Binary alloy on the spinel cation lattice, with V₁, V₂, W, ε_A and ε_B

The infinite spinel cation lattice has sites (1,1,−3), (3,−1,−1) of type A and (0,0,0), (2,2,0), (2,0,2), (0,2,2) of type B, repeated with periods (4,4,0), (4,0,4) and (0,4,4), with metric R² = x² + y² + z². Each site has an occupation n = 0 or 1, and H = Σ V nᵢnⱼ + Σ W nᵢnⱼnₖ, counting each pair once, with couplings labelled by symmetry class. A solute atom also costs ε_A on type A and ε_B on type B. A solute atom has n = 1, and a host atom n = 0. W acts on every image of the equilateral triangle (0,0,0), (2,2,0), (2,0,2) (4/3 per site).

class | R² | example | pairs per site
1 | 8 | (0,0,0) to (2,2,0), B–B | 2
2 | 11 | (−3,1,1) to (0,0,0), A–B | 4

Bound the least energy per site E₀ at each concentration θ from 0 to 1, for (V₁, V₂, W, ε_A, ε_B) = (12, 4, −4, 0, 7), (6, −4, −1, 6, 0), (−20, 18, 4, 19, 0), (5, 2, −2, 1, 0) and (6, −1, −1, 0, 2).

With spatial averages θ = ⟨n⟩, P = ⟨nᵢnⱼ⟩ and T = ⟨nᵢnⱼnₖ⟩, the energy per site is E = 2V₁P₁ + 4V₂P₂ + (4/3)WT + (1/3)ε_A θ_A + (2/3)ε_B θ_B. An inequality that holds in every state of a small cluster can be averaged over all the cluster's symmetry images. That makes it a linear constraint on these moments in any configuration, periodic or not. Below, a, b, c, … are the values on a cluster's sites, in order, and brackets give the classes of their pairs. Coexisting domains of two structures attain the chord between their points (θ, E). Kanamori's method proves a chord to be E₀ by writing E minus the chord as a sum of nonnegative terms. Overall θ = (θ_A + 2θ_B)/3.

For (12, 4, −4, 0, 7), E = (14/3)θ_B + 24P₁ + 16P₂ − (16/3)T. A search of periodic cells suggests these structures, with moments (θ_A, θ_B, P₁, P₂, T):
I: the pure host; (0, 0, 0, 0, 0); θ = 0, E = 0
II: solute atoms on type A and host atoms on type B; (1, 0, 0, 0, 0); θ = 1/3, E = 0
III: solute atoms only where x − y + z ≡ 3, 4, 5 mod 8 (6-site cell, space group R-3m); (1, 1/4, 0, 1/4, 0); θ = 1/2, E = 31/6
IV: host atoms only where x ≡ 0 mod 4 (6-site cell, space group Imma); (1, 1/2, 1/6, 1/2, 0); θ = 2/3, E = 43/3
V: host atoms only where x + y + z ≡ 0 mod 8 (6-site cell, space group R-3m); (1, 3/4, 1/2, 3/4, 1/4); θ = 5/6, E = 157/6
VI: the pure solute; (1, 1, 1, 1, 1); θ = 1, E = 118/3

On the equilateral triangle a (0,0,0), b (2,2,0), c (2,0,2) [types BBB; all pairs in class 1; abc in T], ⟨ab(1−c) + ac(1−b) + bc(1−a)⟩ = 3P₁ − 3T, so L₁ = P₁ − T ≥ 0.
Chord I–II is exact, as E = (16/3)L₁ + (14/3)θ_B + (56/3)P₁ + 16P₂ ≥ 0.
On the triangle a (0,0,0), b (−3,1,1), c (0,2,2) [types BAB; ac in class 1; ab, bc in 2], the integer N = a+b+c has ⟨N⟩ = θ_A + 2θ_B and ⟨N²⟩ = θ_A + 2θ_B + 2P₁ + 4P₂, so (N−1)(N−2) ≥ 0 gives L₂ = 1 − θ_A − 2θ_B + P₁ + 2P₂ ≥ 0.
Chord II–III is exact, as E − (31θ − 31/3) = (16/3)L₁ + 8L₂ + (7/3)(1 − θ_A) + (32/3)P₁ ≥ 0.
On (0,0,0), (−3,1,1) [types BA; in class 2], L₃ = ⟨(1−a)(1−b)⟩ = 1 − θ_A − θ_B + P₂ ≥ 0.
On the regular tetrahedron a (0,0,0), b (2,2,0), c (2,0,2), d (0,2,2) [types BBBB], add these lines, whose means follow the arrows:
  −4(a + b + c + d) → −16θ_B
  4(ab + ac + ad + bc + bd + cd) → 24P₁
  −3(abc + abd + acd + bcd) → −12T
Over 2⁴ states the least sum is −4, so L₄ = 1 − 4θ_B + 6P₁ − 3T ≥ 0.
Chord III–IV is exact, as E − (55θ − 67/3) = 16L₃ + 4L₄ + (7/3)(1 − θ_A) + (20/3)T ≥ 0.
On the sites of L₁, L₅ = ⟨(1−a)(1−b)(1−c)⟩ = 1 − 3θ_B + 3P₁ − T ≥ 0.
On the regular tetrahedron a (0,0,0), b (2,2,0), c (2,0,2), d (0,2,2) [types BBBB; all pairs in class 1], N = a+b+c+d has ⟨N⟩ = 4θ_B and ⟨N²⟩ = 4θ_B + 12P₁, so (N−2)(N−3) ≥ 0 gives L₆ = 3 − 8θ_B + 6P₁ ≥ 0.
Chord IV–V is exact, as E − (71θ − 33) = 16L₃ + (16/3)L₅ + (4/3)L₆ + (23/3)(1 − θ_A) ≥ 0.
On (0,0,0), (2,2,0) [types BB; in class 1], L₇ = ⟨(1−a)(1−b)⟩ = 1 − 2θ_B + P₁ ≥ 0.
Chord V–VI is exact, as E − (79θ − 119/3) = 16L₃ + (16/3)L₅ + 8L₇ + (31/3)(1 − θ_A) ≥ 0.

The formation energies E − (118/3)θ are −118/9 (II), −29/2 (III), −107/9 (IV) and −119/18 (V). A linear program at fixed θ also bounds E₀, starting from the range that the one-site moments leave each term alone (Fréchet's inequalities). The table gives its bound at the θ of II, III, IV and V as larger clusters are admitted, and the worst gap there, relative to the 13/2 by which III beats a random arrangement with the same θ, which has E = 35/3.

θ | 1/3 | 1/2 | 2/3 | 5/6 | gap
each term alone (Fréchet) | −1/3 | −1/3 | 23/3 | 47/2 | 103%
plus L on ≤ 3 sites | 0 | 31/6 | 43/3 | 157/6 | 0
plus L on ≤ 4 sites | 0 | 31/6 | 43/3 | 157/6 | 0

For (6, −4, −1, 6, 0), E = 2θ_A + 12P₁ − 16P₂ − (4/3)T. The candidates are:
I: θ = 0, E = 0
IV: θ = 2/3, E = −4
V: θ = 5/6, E = −13/3
VI: θ = 1, E = −10/3

On the sites of L₃, L₈ = ⟨a(1−b)⟩ = θ_B − P₂ ≥ 0.
On the tetrahedron a (3,−1,−1), b (0,0,0), c (2,2,0), d (2,0,2) [types ABBB; bc, bd, cd in 1; ab, ac, ad in 2; bcd in T], L₉ = ⟨a(1−b)(1−c)(1−d) + bd(1−a) + bc(1−a) + cd(1−a)(1−b)⟩ = θ_A + 3P₁ − 3P₂ − T ≥ 0.
Chord I–IV is exact, as E + 6θ = 4L₈ + 4L₉ + (8/3)T ≥ 0.
On the sites of L₄, add:
  a + b + c + d → 4θ_B
  −2(ab + ac + ad + bc + bd + cd) → −12P₁
  3(abc + abd + acd + bcd) → 12T
Over 2⁴ states the least sum is 0, so L₁₀ = θ_B − 3P₁ + 3T ≥ 0.
Chord IV–V is exact, as E − (−2θ − 8/3) = (16/3)L₉ + (4/3)L₁₀ + (8/3)(1 − θ_A) ≥ 0.
Chord V–VI is exact, as E − (6θ − 28/3) = 8L₇ + 12L₈ + (4/3)L₉ + (4/3)(1 − θ_A) ≥ 0.
The formation energies E + (10/3)θ are −16/9 (IV) and −14/9 (V). At θ = 2/3 the linear program's bound, with Fréchet's inequalities always kept, drops from −4 to −44/9 without L₉. No other single L matters there.

For (−20, 18, 4, 19, 0), E = (19/3)θ_A − 40P₁ + 72P₂ + (16/3)T. The candidates are:
I: θ = 0, E = 0
VII: host atoms on type A and solute atoms on type B; (0, 1, 1, 0, 1); θ = 2/3, E = −104/3
VI: θ = 1, E = 131/3

On the sites of L₁, ⟨a(1−b)(1−c) + b(1−a)(1−c) + c(1−a)(1−b)⟩ = 3θ_B − 6P₁ + 3T, so L₁₁ = θ_B − 2P₁ + T ≥ 0.
Chord I–VII is exact, as E + 52θ = (88/3)L₁ + (104/3)L₁₁ + (71/3)θ_A + 72P₂ ≥ 0.
Chord VII–VI is exact, as E − (235θ − 574/3) = 72L₃ + (16/3)L₁₁ + 90(1 − θ_B) + (88/3)(1 − P₁) ≥ 0.

For (5, 2, −2, 1, 0), E = (1/3)θ_A + 10P₁ + 8P₂ − (8/3)T. The candidates are:
I: θ = 0, E = 0
VIII: solute atoms only where x − y − z ≡ 4 mod 8 (6-site cell, space group R-3m); (0, 1/4, 0, 0, 0); θ = 1/6, E = 0
IX: solute atoms only at (1,1,−3), (6,0,−2), (−2,−2,0), (4,4,0), (−2,6,0), (4,−2,2), (0,2,2), (−5,3,3), (−2,0,6), with periods (8,−4,4), (4,8,−4), (−4,4,8) (42-site cell, space group R-3); (1/7, 1/4, 0, 0, 0); θ = 3/14, E = 1/21
II: θ = 1/3, E = 1/3
III: θ = 1/2, E = 7/3
IV: θ = 2/3, E = 6
V: θ = 5/6, E = 32/3
VI: θ = 1, E = 47/3

Chord I–VIII is exact, as E = (8/3)L₁ + (1/3)θ_A + (22/3)P₁ + 8P₂ ≥ 0.
Chord VIII–IX is exact, as E − (θ − 1/6) = (13/6)L₁ + (1/6)L₄ + (41/6)P₁ + 8P₂ ≥ 0.
On a cluster of 18 sites, optimized weights (not listed), checked on all 2¹⁸ states, give L₁₂ = 3 − 3θ_A − 10θ_B + 15P₁ + 18P₂ − 5T ≥ 0.
Chord IX–II is not proved: E − ((12/5)θ − 43/90) = (167/90)L₁ + (1/90)L₄ + (7/45)L₁₂ + (517/90)P₁ + (26/5)P₂ ≥ 0 falls 1/90 short, at moments (1/6, 1/4, 0, 0, 0) for which no structure was found.
On the tetrahedron a (3,−1,−1), b (0,0,0), c (2,2,0), d (2,0,2) [types ABBB; bc, bd, cd in 1; ab, ac, ad in 2], N = a+b+c+d has ⟨N⟩ = θ_A + 3θ_B and ⟨N²⟩ = θ_A + 3θ_B + 6P₁ + 6P₂, so (N−1)(N−2) ≥ 0 gives L₁₃ = 1 − θ_A − 3θ_B + 3P₁ + 3P₂ ≥ 0.
Chord II–III is exact, as E − (12θ − 11/3) = (8/3)L₁ + 3L₂ + (2/3)L₁₃ + (7/3)P₁ ≥ 0.
On the tetrahedron a (3,−1,−1), b (0,0,0), c (2,2,0), d (2,0,2) [types ABBB; ab, ac, ad in class 2; bcd in T], L₁₄ = ⟨abcd + b(1−a)(1−c)(1−d) + (1−a)(1−b)(1−d) + (1−a)(1−b)(1−c)⟩ = 2 − 2θ_A − 3θ_B + 3P₂ + T ≥ 0.
Chord III–IV is exact, as E − (22θ − 26/3) = 5L₃ + (5/3)L₄ + L₁₄ + (4/3)T ≥ 0.
Chord IV–V is exact, as E − (28θ − 38/3) = 8L₃ + (8/3)L₅ + (1/3)L₆ + (1 − θ_A) ≥ 0.
Chord V–VI is exact, as E − (30θ − 43/3) = 8L₃ + (8/3)L₅ + 2L₇ + (5/3)(1 − θ_A) ≥ 0.
The formation energies E − (47/3)θ are −47/18 (VIII), −139/42 (IX), −44/9 (II), −11/2 (III), −40/9 (IV) and −43/18 (V).

For (6, −1, −1, 0, 2), E = (4/3)θ_B + 12P₁ − 4P₂ − (4/3)T. The candidates are:
I: θ = 0, E = 0
X: solute atoms only at (2,0,−6), (3,3,−5), (1,1,−3), (0,6,−2), (3,−1,−1), (−1,3,−1), (6,−2,0), (0,0,0), (−6,2,0), (1,−3,1), (−3,1,1), (5,1,1), (1,5,1), (0,−6,2), (3,−5,3), (−1,−1,3), (−5,3,3), (1,1,5), (−2,0,6), with periods (8,−4,4), (4,8,−4), (−4,4,8) (42-site cell, space group R-3); (6/7, 1/4, 0, 1/4, 0); θ = 19/42, E = −2/3
III: θ = 1/2, E = −2/3
IV: θ = 2/3, E = 2/3
V: θ = 5/6, E = 11/3
VI: θ = 1, E = 8

On a cluster of 18 sites, optimized weights (not listed), checked on all 2¹⁸ states, give L₁₅ = 3θ_A + 8θ_B + 15P₁ − 18P₂ − 5T ≥ 0.
Chord I–X is not proved: E − (−(28/19)θ − 2/171) = (82/171)L₁ + (2/171)L₄ + (20/19)L₈ + (28/171)L₁₅ + (1538/171)P₁ ≥ 0 falls 2/171 short, at moments (5/6, 1/4, 0, 1/4, 0) for which no structure was found.
Chord X–III is exact, as E + 2/3 = (2/3)L₄ + 4L₈ + 8P₁ + (2/3)T ≥ 0.
Chord III–IV is exact, as E − (8θ − 14/3) = 2L₄ + 4L₈ + (8/3)(1 − θ_A) + (14/3)T ≥ 0.
Chord IV–V is exact, as E − (18θ − 34/3) = (4/3)L₅ + (4/3)L₆ + 4L₈ + 6(1 − θ_A) ≥ 0.
Chord V–VI is exact, as E − (26θ − 18) = (4/3)L₅ + 8L₇ + 4L₈ + (26/3)(1 − θ_A) ≥ 0.
The formation energies E − 8θ are −30/7 (X), −14/3 (III), −14/3 (IV) and −3 (V).

The searches whose results were kept took 3 s.